Error bounds on the spin population of P in triplet AlP

AlP has a bond of 2.22 Å, with z pointing from Al to P. Ĥ is the Coulomb Hamiltonian of 8 electrons (20 more are frozen) in 8 orbitals: 7σ² 8σ² 3π³ 9σ¹ of Hartree–Fock (ROHF) in cc-pVTZ, and the 3 virtual combinations closest to the STO-3G space. Its rounded integrals define a finite-basis problem, not the continuum one. Energies are in mEh, with totals counted from E(ROHF) = −582.611 Eh. The spin-averaged Fock levels are 7σ −727 (84% on P), 8σ −410 (68% on Al), 3π −296/−159, 9σ −171 (51% on P), 4π 244/252 and 10σ 480 (64% on Al). Percentages are uncertified weights of orbitals on atoms and, below, of vectors in excitations i → a of the ROHF determinant (only the largest are listed).

ψ is the lowest of 592 ³B₂ states (in C₂v), and A is the spin population of P, n↑ − n↓ on that atom for the largest S_z. Operators are projected on these states. Atomic orbitals are the valence STO-3G functions, projected on the active orbitals and Löwdin-orthogonalized. Enclose ⟨A⟩ in ψ from the means E, a and standard deviations σ, Δ of Ĥ, A in trial states φ: configuration interaction truncated by excitation rank. A sharp floor under the second level may be used. Bounds are rounded outwards. Widths are taken from the printed bounds; other table entries, intermediate steps and diagnostics use unrounded values.

As an exception, ratios quoted in the text come from the printed numbers. Bounds on sin θ and the margin after ± are rounded up, and the worst-case cos θ down.

The one-electron matrix of n↑ has the rounded eigenvalues 0 (×4), 1 (×4). Filling the unrounded ones from either end with 5 up spins and 3 down spins gives A₋ = −2 ≤ A ≤ A₊ = 4. Shell by shell, ROHF gives 0.8987 (3π) + 0.4966 (9σ) ≈ 1.395. The determinant's Δ² = 0.751² is 39% 3π → 4π, 24% 9σ → 10σ and 20% 8σ → 9σ, and its σ² = 193² is 17% 8σ² → 4π², 14% 8σ → 10σ and 11% 8σ 3π → 9σ 4π. The second ³B₂ level (86% 8σ → 9σ), rounded down, is β = 81. A verified Cholesky factorization of Ĥ − β plus a rank-one term proves that only ψ lies below it (this step needs the whole matrix, and is not timed below).

Write ψ = φ cos θ + χ sin θ, with χ ⊥ φ. Any admixture of levels above β adds to the spread of φ's energy, so (Temple, Eckart) tan θ ≤ σ/(β − E), which for CISD is 53.86/(81 + 39.6): at worst, sin θ = 0.408 and cos θ = 0.9129. If B ⪰ 0 has mean b in φ, Cauchy–Schwarz gives ⟨B⟩ ≥ ⟨ψ|B|φ⟩²/b ≥ (b cos θ − Δ sin θ)²/b for a positive bracket (Weinhold). Here a = 1.376 and Δ = 0.8130. For B = A + 2 the bracket is 3.376×0.9129 − 0.8130×0.408 = 2.750, so ⟨A⟩ ≥ −2 + 2.750²/3.376 ≈ 0.24. For B = 4 − A the bracket is 2.624×0.9129 − 0.8130×0.408 = 2.064, so ⟨A⟩ ≤ 4 − 2.064²/2.624 ≈ 2.38. Without Δ, the bound a ± (A₊ − A₋) sin θ = 1.376 ± 2.45 is 2.3 times as wide.

The same steps for each trial state, with the milliseconds taken to find it, give:
φ | dimension | ms | E | σ | a | Δ | sin θ ≤ | lower | upper
ROHF | 1 | <0.1 | 0.0 | 193 | 1.395 | 0.751 | 0.922 | −1.89 | 3.97
CIS | 14 | 0.3 | −8.0 | 173 | 1.428 | 0.757 | 0.890 | −1.77 | 3.91
CISD | 91 | 0.6 | −39.6 | 53.9 | 1.376 | 0.813 | 0.408 | 0.24 | 2.38
CISDT | 288 | 4 | −41.1 | 26.3 | 1.367 | 0.818 | 0.211 | 0.88 | 1.81
CISDTQ | 502 | 15 | −41.4 | 6.39 | 1.366 | 0.820 | 0.0522 | 1.27 | 1.46
CISDTQ5 | 582 | 23 | −41.4 | 0.379 | 1.366 | 0.820 | 0.00310 | 1.361 | 1.372

The ROHF value, 1.3953, is first excluded by CISDTQ5, and that proves that correlation in this space lowers ⟨A⟩ by 0.023 to 0.035. ⟨A⟩ is positive, as CISD is the first to prove. The width at CISDTQ5 is 38% of 0.0292, the distance from ROHF's 1.3953 to the uncertified true 1.3661.

Diagonalization (uncertified) gives E₀ = −41.40 and ⟨A⟩ = 1.3661, and locates the slack. For some of the trial states, the table compares the bound on sin θ that an exact E₀ would allow with the true value, and then shows what the error χ is made of and how much it changes ⟨A⟩:
φ | E − E₀ | Eckart's √((E − E₀)/(β − E₀)) | true sin θ | χ | unsigned cosine of χ and (A − a)φ | linear term, sin 2θ ⟨χ, Aφ⟩ | ⟨A⟩ − a
CISD | 1.8 | 0.13 | 0.040 | 67% triples | 0.15 | −0.0096 | −0.010
CISDT | 0.35 | 0.054 | 0.014 | 90% quadruples | 0.051 | −0.0012 | −0.0013
CISDTQ | 0.015 | 0.012 | 0.0025 | 95% 5-fold excitations | 0.018 | −7.2×10⁻⁵ | −7.5×10⁻⁵
CISDTQ5 | 3.9×10⁻⁵ | 0.00057 | 0.00011 | 97% 6-fold excitations | 0.00089 | −1.5×10⁻⁷ | −1.6×10⁻⁷

At CISDT, the bound on sin θ is 15 times the truth: it allows for an error only 122 above E₀, while the root-mean-square excitation is 1840. For CISDT, (A − a)φ is 94% singles and χ mainly quadruples, and taking the two as parallel overstates the linear term 20-fold.

With CISDTQ5's sin θ ≤ 0.00310, other observables are bounded too:
observable | range | ROHF | a | Δ | lower | upper
number of promoted electrons, the total occupation of the orbitals that ROHF leaves empty | [0, 6] | 0 | 0.0789 | 0.351 | 0.0767 | 0.0812
valence population of P, the number of electrons in its atomic orbitals | [1, 7] | 5.3829 | 5.3374 | 0.762 | 5.3325 | 5.3421

Varying Al–P, with new orbitals, CISDTQ5 gives:
Al–P | β − E | σ | sin θ ≤ | range | a | Δ | lower | upper
1.90 Å | 141 | 0.404 | 0.00286 | [−2, 4] | 1.039 | 0.895 | 1.033 | 1.045
2.22 Å | 122 | 0.379 | 0.00310 | [−2, 4] | 1.366 | 0.820 | 1.361 | 1.372
2.60 Å | 138 | 0.280 | 0.00204 | [−2, 4] | 1.6349 | 0.666 | 1.6322 | 1.6377
3.00 Å | 161 | 0.211 | 0.00131 | [−2, 4] | 1.7370 | 0.561 | 1.7354 | 1.7385
3.60 Å | 171 | 0.101 | 0.000591 | [−2, 4] | 1.7682 | 0.488 | 1.7675 | 1.7688

So ⟨A⟩ rises at each step from 1.90 Å to 3.60 Å.